Hydrogen in a hard sphere with a magnetic field

In atomic units and without spin, H = ½(p + A)² − 1/r, with A = 0.2(−y, x, 0), in the continuum ball r < 3, with ψ = 0 at its wall. Enclose E, the lowest level with L_z = −1 and odd parity in z. Levels are counted within that sector.

Bounds are rounded outwards (lower ones and floors down, upper ones up). Gaps come from the printed numbers.

Split off U = 0.02(x² + y²), which is at least 0 in the ball. The rest, including 0.2L_z, separates, and local energies bound its first levels:
level | orbital | at least
1 | 3d | 1.092
2 | 5g | 3.037
3 | 4d | 3.709

Try f = r²(3 − r)Y(2, −1), where Y(ℓ, m) are normalized spherical harmonics with Condon–Shortley signs.
  (x² + y²)Y(2, −1) = r²[(4/7)Y(2, −1) − (2√6/21)Y(4, −1)], and ⟨r²⟩ = 252/55.
With ⟨½p²⟩ = 2 and ⟨1/r⟩ = 1/2, E ≤ 2 − 0.5 − 0.2 + 72/1375 ≤ 1.353, and the variance is 1.786. Temple's bound E ≥ ⟨H⟩ − variance/(ρ − ⟨H⟩) needs a floor ρ under level 2 but above ⟨H⟩, and 3.037 is one.

With ρ = 3.037 as the floor for level 2, the single function f gives about 1.3524 − 1.786/1.685, so E ≥ 0.2. Two orthogonal functions, each normalized, do better:
function | row of H | row of H² | coefficient
r²(3 − r)Y(2, −1) | 1.35236, 0.86332 | 3.61468, 9.77025 | 30
r²(3 − r)(r − 21/10)Y(2, −1) | 0.86332, 4.58980 | 9.77025, 42.60396 | −7
That mixture has ⟨H⟩ ≈ 1079.4298/949 ≈ 1.13744, ⟨H²⟩ ≈ 1237.30104/949 ≈ 1.30379 and variance 0.0100, so 1.1321 ≤ E ≤ 1.1375.

Lehmann's lower bound is Temple's for the best mixture. Here it and Ritz's upper bound use polynomials in r, x, y and z that vanish at the wall, and Δ ≈ 1.95 is the distance to level 2.
degree | functions | Lehmann from 3.037 | Ritz | gap/Δ | seconds, given the matrices
3 | 1 | 0.2 | 1.4 | 0.62 | 0.005
4 | 2 | 1.1323 | 1.1366 | 0.0022 | 0.005
5 | 4 | 1.1328 | 1.1364 | 0.0018 | 0.003
6 | 6 | 1.135677 | 1.135725 | 2.5e-5 | 0.004
7 | 9 | 1.1357139 | 1.1357211 | 3.7e-6 | 0.005
9 | 16 | 1.1357205248 | 1.1357205292 | 2.3e-9 | 0.005

The best function has ⟨x² + y²⟩ ≈ 2.13 (f has 2.62), and its largest weights are 0.999905 on Y(2, −1) and 9.5e-5 on Y(4, −1) (uncertified).

Scaling the applied field:
factor | steps in s | level 2's floor before | after | lower | upper
0.1 | 0 | 3.217 | 3.217 | 1.27323 | 1.27324
0.3 | 0 | 3.177 | 3.177 | 1.23669 | 1.23670
0.7 | 0 | 3.097 | 3.097 | 1.17390 | 1.17391
1 | 0 | 3.037 | 3.037 | 1.13572 | 1.13573
1.3 | 0 | 2.977 | 2.977 | 1.10497 | 1.10498